Is there a gap in a four-state chain with the moves 01 ↔ 10 and 22 ↔ 31?

Each site of an infinite chain has the states |0⟩, |1⟩, |2⟩, |3⟩, and H = Σhᵢ, where hᵢ acts on 2 consecutive sites as P₁ + P₂, with orthogonal projectors on
P₁: |01⟩ − 3|10⟩
P₂: |22⟩ + 2|31⟩
Bound Δ, the infimum of the positive spectrum over all finite defects and domain walls between zero-energy states.

All bounds are rounded outwards (lower ones down, upper ones up). The percentage width comes from the printed bounds.

The moves conserve the counts 2N(1) + N(2) and N(1) − N(3). Up to period 3, the repeating patterns on which no term acts are 0, 1, 3, 02, 03, 12, 23, 002, 003, 023, 032, 033, 112, 132 and 233.

Upper bounds. H maps a finite defect in such patterns only to other shapes and positions of it, and any positive level among these is at least Δ. A search of hundreds of defects for low levels gave these examples:
- …333 001 333…, …333 010 333…, …333 100 333… and …333 2200 333… form a closed class, which stays in place. On it 10H = [[1,−3,0,0], [−3,10,−3,0], [0,−3,17,4], [0,0,4,2]]. Here there is 1 zero mode, and the next level is 1/10.
- …333 0001 333…, …333 0010 333…, …333 0100 333…, …333 1000 333… and …333 22000 333… form a closed class, which stays in place. On it 10H = [[1,−3,0,0,0], [−3,10,−3,0,0], [0,−3,10,−3,0], [0,0,−3,17,4], [0,0,0,4,2]]. Here there is 1 zero mode, and the next level is at most 0.09387, a root of 1250x⁴ − 5000x³ + 6375x² − 2750x + 206.
- …333 1200 333…, …333 22200 333…, …333 23100 333…, …333 23010 333… and …333 23001 333… form a closed class, which stays in place. On it 10H = [[8,4,0,0,0], [4,4,4,0,0], [0,4,17,−3,0], [0,0,−3,10,−3], [0,0,0,−3,1]]. Here there is 1 zero mode, and the next level is at most 0.08036, a root of 2500x⁴ − 10000x³ + 12875x² − 5750x + 384.
- …333 12 000… reaches more than 1000 shapes. Keeping 3, 10, 40, 200, 1000 of them, always adding the narrowest neighbour (widths up to 3, 10, 40, 200, 1000), and minimizing ⟨H²⟩/⟨H⟩, which ignores zero modes, gives Δ ≤ 0.129, 0.0740360, 0.0740360, 0.0740360, 0.0740360.

On 3 sites, h₁+h₂ splits the strings on which it acts into connected classes:
001 010 100 (and 1 more with this spectrum): [[1,−3,0], [−3,10,−3], [0,−3,9]]/10, eigenvalues 0, 7/10, 13/10
012 102 (and 7 more with this spectrum): [[1,−3], [−3,9]]/10, eigenvalues 0, 1
220 301 310: [[2,0,4], [0,1,−3], [4,−3,17]]/10, characteristic polynomial x(25x² − 50x + 7), eigenvalues 0, (5 − 3√2)/5, (5 + 3√2)/5
222 231 312: [[2,2,2], [2,4,0], [2,0,4]]/5, eigenvalues 0, 4/5, 6/5

A short certificate, checked exactly, is M = {h₁,h₂} + ΣᵢΣ_P aᵢ(P) Pᵢ ≥ 0, where h = ΣP:
projector | a₁, a₂ | 1 − Σa
P₁ | 0.11, 0.82 | 0.07
P₂ | 0.88, 0.05 | 0.07
The anticommutators have total weight 1 at distance 1, as in H², and farther terms commute and have products ≥ 0. So the translates of M add up to at most H² − 0.07H, and Δ ≥ 0.07. On each class of connected states on which a term acts, M is
001 010 100 (and 1 more with this spectrum): [[82,−276,90], [−276,929,−303], [90,−303,99]]/1000, eigenvalues 0, 0.000164, 1.11
012 102 (and 1 more with this spectrum): [[11,−33], [−33,99]]/1000, eigenvalues 0, 11/100
022 031 (and 2 more with this spectrum): [[1,2], [2,4]]/100, eigenvalues 0, 1/20
201 210: [[41,−123], [−123,369]]/500, eigenvalues 0, 41/50
220 301 310: [[88,−60,356], [−60,41,−243], [356,−243,1441]]/500, characteristic polynomial x(31250x² − 98125x + 14), eigenvalues 0, 0.000143, 3.14
221 311 (and 1 more with this spectrum): [[22,44], [44,88]]/125, eigenvalues 0, 22/25
222 231 312: [[133,50,216], [50,20,80], [216,80,352]]/500, characteristic polynomial x(12500x² − 12625x + 48), eigenvalues 0, 0.00382, 1.01

Lower bounds. Let εₘ be the least nonzero level of m consecutive terms with open ends. Terms more than 1 apart commute, so their products are ≥ 0, and ‖h‖ ≤ 1. Squaring the block and adding its translates, as Knabe did, then gives Δ ≥ (mεₘ − 1)/(m − 1), which no length below makes positive. More flexibly, a semidefinite program makes Σᵢⱼhᵢhⱼ/(m − |i − j|) − γΣhᵢ/m + Y⊗1 − 1⊗Y ≥ 0 on the block, where Y acts on the excited states of m − 1 terms, within each class of strings that they connect. Over all translates Y cancels and only distant products are missing, so H² ≥ γH and Δ ≥ γ.
m | largest matrix | εₘ ≥ | in the class of | unknowns in Y | γ | seconds
2 | 3 | 0.1514 | 220 | 2 | 0.07306 | 0.03
3 | 6 | 1/10 | 2200 | 20 | 0.07390 | 0.1
4 | 10 | 0.0803 | 22200 | 145 | 0.0740359 | 0.7
5 | 20 | 0.0748 | 222000 | – | not run | 0.1

What mattered at m = 4. Each version of that inequality is limited by a worst block state (uncertified), whose products at distance 0, 1, … add up to about the best γ, in units of its energy. With Y = 0 it has 2, 45, 48, 5% of its energy on successive terms, whereas Y forces equal shares.
version | % of its energy in the leading parts of h | products by distance | γ
Y = 0 | P₁: 53, P₂: 47 | 1.000, −1.226, ≈0, ≈0 | none
no products beyond distance 1 | P₁: 54, P₂: 46 | 1.0000, −0.9260 | 0.0740359
full | P₁: 54, P₂: 46 | 1.0000, −0.9260, ≈0, ≈0 | 0.0740359

So 0.0740359 ≤ Δ ≤ 0.0740360, a width of under 0.001% of the upper bound.